Bounds on the lowest ²Σ⁺ and ⁴Σ⁺ levels of He₄H₂⁷⁺ (line, R = 1.25 bohr)

Three electrons move in the continuum around fixed nuclei: He(1), He(2), He(3), He(4), H(1) and H(2) lie on a line in that order, with spacing R, where R = 1.25. In atomic units Ĥ = h₁ + h₂ + h₃ + 1/r₁₂ + 1/r₁₃ + 1/r₂₃, with h = −∇²/2 − 2/r_He(1) − 2/r_He(2) − 2/r_He(3) − 2/r_He(4) − 1/r_H(1) − 1/r_H(2). Energies omit the nuclear repulsion, 1/1.25 + 2/1.25 + 3·4/1.25 + 2·2/2.5 + 2·4/2.5 + 2·2/3.75 + 4/3.75 + 2·2/5 + 2/6.25 ≈ 20.053. The point group is C∞v, of whose rotations about the z axis only multiples of 45° are used to sort the states. In each of the sectors ²Σ⁺ (totally symmetric) and ⁴Σ⁺, the levels are E₀ ≤ E₁ ≤ …, with each multiplet counted once. Enclose E₀.

Bounds are rounded outwards (lower ones and ρ down, upper ones up). Percentage gaps come from the printed numbers.

The simplest bound unites the centres. With the hydrogen-like g_A = −∇²/2 − 10/r_A, h = (1/5)g_He(1) + (1/5)g_He(2) + (1/5)g_He(3) + (1/5)g_He(4) + (1/10)g_H(1) + (1/10)g_H(2), so dropping the repulsion and filling each g's shells gives at least −112.5 for doublets (1s² 2s) and −75 for quartets (1s 2s 2p). The states of h below −2.28 are counted by the eigenvalues above 1 of its Birman–Schwinger kernel. Expanding that in 1710 Sturmians, with a bound on the rest, shows that eigenvalue number 25 is at most 0.998, so there are only 24: 10×σ + 5×π + 2×δ. Gaussian orbitals |i⟩ approximate those, and 2×σ + π more allow for correlation. Bounds on their residuals prove h ≥ Σ eᵢ|i⟩⟨i| − 2.28(1 − P), where P projects on all 28. These are the main ones used below, with their radius about the centre of charge, their mean inverse distance from each kind of centre (which shows where they sit) and their e:

orbital | √⟨r²⟩ | ⟨1/r_He(1)⟩ | ⟨1/r_He(2)⟩ | ⟨1/r_He(3)⟩ | ⟨1/r_He(4)⟩ | ⟨1/r_H(1)⟩ | ⟨1/r_H(2)⟩ | e
1σ | 1.08 | 0.52 | 1.21 | 1.65 | 0.82 | 0.39 | 0.26 | −6.955
2σ | 1.57 | 0.73 | 1.31 | 0.87 | 1.10 | 0.46 | 0.27 | −6.272
3σ | 1.73 | 0.80 | 0.71 | 1.07 | 1.27 | 0.59 | 0.32 | −5.519
4σ | 2.30 | 1.55 | 1.11 | 0.75 | 0.50 | 0.36 | 0.23 | −4.731
1π | 1.6 | 0.43 | 0.70 | 0.83 | 0.60 | 0.37 | 0.25 | −4.135
5σ | 2.6 | 0.28 | 0.37 | 0.52 | 0.83 | 1.30 | 0.80 | −3.889
1δ | 2.2 | 0.36 | 0.49 | 0.55 | 0.46 | 0.33 | 0.24 | −2.841

Without repulsion a configuration has its bare energy, the sum of its e. Bazley's projection restores part of the repulsion: by Cauchy–Schwarz, 1/r₁₂ is at least the operator that is (Q r₁₂ Q)⁻¹ on a set Q of orbital pairs and 0 elsewhere. One use of it is to split Ĥ into pairs, as half the sum of hᵢ + hⱼ + 2/rᵢⱼ. Each term is then above −12.193 (³Σ⁺) as a triplet and −12.341 (¹Σ⁺) as a singlet. That gives (3/4)(−12.193 − 12.341) ≥ −18.401 for doublets, which have on average 3/2 pairs of each kind, and (3/2)(−12.193) ≥ −18.290 for quartets, whose three pairs are all triplets. With the three projected repulsions kept together, a state with an electron outside P is only known to lie above the other two electrons' bound plus that electron's −2.28. That is a ceiling on the bounds, at −13.028 − 2.28 = −15.308 for doublets and −12.688 − 2.28 = −14.968 for quartets. With all pairs in Q, the sectors with the lowest bounds are:

sector | lowest configuration | bare | configurations | E₀ ≥
²Σ⁺ | (1σ)² 2σ | −6.955 − 6.955 − 6.272 = −20.182 | 1124 | −18.039
²Π | (1σ)² 1π | −6.955 − 6.955 − 4.135 = −18.045 | 1416 | −15.968
²Δ | (1σ)² 1δ | −6.955 − 6.955 − 2.841 = −16.751 | 874 | ceiling
⁴Σ⁺ | 1σ 2σ 3σ | −6.955 − 6.272 − 5.519 = −18.746 | 442 | −17.154
⁴Π | 1σ 2σ 1π | −6.955 − 6.272 − 4.135 = −17.362 | 654 | −15.692
⁴Δ | 1σ 2σ 1δ | −6.955 − 6.272 − 2.841 = −16.068 | 386 | ceiling
⁴Σ⁻ | 1σ (1π)² | −6.955 − 4.135 − 4.135 = −15.225 | 318 | ceiling

The next bare energies in ²Σ⁺ are 1σ (2σ)² at −19.499, (1σ)² 3σ at −19.429 and 1σ 2σ 3σ at −18.746. The next bare energies in ⁴Σ⁺ are 1σ 2σ 4σ at −17.958, 1σ 3σ 4σ at −17.205 and 1σ 2σ 5σ at −17.116. With Q limited to pairs of the lowest orbitals (62 s in all), the ceiling and the first two levels' bounds are:

orbitals | ²Σ⁺ ceiling | E₀ ≥ | E₁ ≥ | ⁴Σ⁺ ceiling | E₀ ≥ | E₁ ≥
2 | −15.376 | −18.616 | −18.253 | −15.013 | −18.253 | −17.465
3 | −15.348 | −18.137 | −17.800 | −14.987 | −17.439 | −17.262
4 | −15.342 | −18.107 | −17.644 | −14.977 | −17.203 | −16.587
7 | −15.335 | −18.094 | −17.631 | −14.976 | −17.189 | −16.410
12 | −15.324 | −18.075 | −17.618 | −14.974 | −17.184 | −16.407
18 | −15.320 | −18.063 | −17.604 | −14.972 | −17.170 | −16.388
24 | −15.318 | −18.056 | −17.597 | −14.970 | −17.163 | −16.371
25 | −15.314 | −18.051 | −17.592 | −14.969 | −17.157 | −16.359
28 | −15.308 | −18.039 | −17.581 | −14.968 | −17.154 | −16.354

For a normalized ψ of K symmetrized correlated Gaussians, λ = ⟨Ĥ⟩ is an upper bound and r = (Ĥ − λ)ψ is the residual. If λ < ρ ≤ E₁, then (Ĥ − E₀)(Ĥ − ρ) ≥ 0, which gives Temple's E₀ ≥ λ − ‖r‖²/(ρ − λ). Even with half its kinetic energy, h is certified to stay above −10.9. So with T the electrons' kinetic energy and any s > 0, Ĥ + c ≥ (T + s)/2 for c = 32.7 + s/2. Dividing the product by Ĥ + c discounts the residual's short wavelengths, and gives the weighted bound E₀ ≥ λ − μ(ρ + c)/(ρ − λ) for a certified μ ≥ 2⟨r|(T + s)⁻¹|r⟩. Both norms are rounded up far enough to cover the rounding of λ.

²Σ⁺ has ρ = −17.581, s = 5 and c = 35.2:

K | λ | ‖r‖² | μ | Temple's bound | weighted bound | seconds
4 | −17.221 | 15.5 | 0.565 | no bound | no bound | 0.5
8 | −17.462 | 13.8 | 0.386 | no bound | no bound | 1.0
16 | −17.642 | 12.6 | 0.286 | −224.2 | −100.250 | 2.5
32 | −17.757 | 9.81 | 0.156 | −73.5 | −33.374 | 6.1
64 | −17.817 | 6.71 | 0.0624 | −46.3 | −22.476 | 20
128 | −17.841 | 4.47 | 0.0232 | −35.1 | −19.414 | 71
256 | −17.850 | 2.44 | 0.00666 | −26.93 | −18.287 | 280

In the last row ρ − λ = 0.269, so the weighted bound subtracts 0.00666·17.619/0.269 ≤ 0.437.

⁴Σ⁺ has ρ = −16.354, s = 5 and c = 35.2:

K | λ | ‖r‖² | μ | Temple's bound | weighted bound | seconds
2 | −16.084 | 16.8 | 0.896 | no bound | no bound | 0.2
4 | −16.514 | 16.3 | 0.504 | −118.4 | −75.879 | 0.3
8 | −16.759 | 13.8 | 0.325 | −50.9 | −31.883 | 0.7
16 | −16.899 | 11.6 | 0.180 | −38.2 | −23.124 | 1.7
32 | −16.972 | 7.96 | 0.0760 | −29.9 | −19.290 | 5.7
64 | −17.003 | 5.20 | 0.0280 | −25.02 | −17.817 | 19
128 | −17.014 | 3.07 | 0.00867 | −21.67 | −17.262 | 73

In the last row ρ − λ = 0.660, so the weighted bound subtracts 0.00867·18.846/0.660 ≤ 0.248.

Here are the lower bounds together. In brackets is each one's gap to the best upper bound, relative to the ionization energy (the ion's ground energy, from a separate trial function, less this level's upper bound: −12.922 + 17.850 = 4.928 for ²Σ⁺) and the mean electron repulsion (1.550 for ⁴Σ⁺).

method | ²Σ⁺ | ⁴Σ⁺
united centres | −112.5 (1921%) | −75 (3741%)
bare | −20.182 (47%) | −18.746 (112%)
pairs | −18.401 (11%) | −18.290 (82%)
Bazley, 28 orbitals | −18.039 (3.8%) | −17.154 (9.0%)
Temple | −26.93 (184%) | −21.67 (300%)
weighted | −18.287 (8.9%) | −17.262 (16%)
E₀ ∈ | [−18.039, −17.850] | [−17.154, −17.014]

⁴Σ⁺ − ²Σ⁺ is in [0.696, 1.025], and the first row whose bound on ⁴Σ⁺ proves that order is "Bazley, 28 orbitals". Adding at least 20.053 for the centres puts ²Σ⁺ above 2.014, at least 8.014 above separated ground-state He⁺ + He⁺ + He⁺ + He²⁺ + H⁺ + H⁺ (−2 − 2 − 2 = −6). Adding at least 20.053 for the centres puts ⁴Σ⁺ above 2.899, at least 8.899 above separated ground-state He⁺ + He⁺ + He⁺ + He²⁺ + H⁺ + H⁺. The lowest doublet is ²Σ⁺, as the same methods give ²Π ≥ −15.968 and at least −15.308 in every other sector. The lowest quartet is ⁴Σ⁺, as the same methods give ⁴Π ≥ −15.692 and at least −14.968 in every other sector. The last trial functions have these means, which are not bounds (Σ runs over the electrons or their pairs, and equivalent centres are averaged):

state | kinetic energy | r₁₂ | Σ1/rᵢⱼ | Σ1/r_He(1) | Σ1/r_He(2) | Σ1/r_He(3) | Σ1/r_He(4) | Σ1/r_H(1) | Σ1/r_H(2)
²Σ⁺ | 6.031 | 1.99 | 1.997 | 1.951 | 3.363 | 3.560 | 2.981 | 1.349 | 0.820
⁴Σ⁺ | 7.151 | 2.35 | 1.550 | 2.294 | 2.987 | 3.335 | 3.074 | 1.482 | 0.855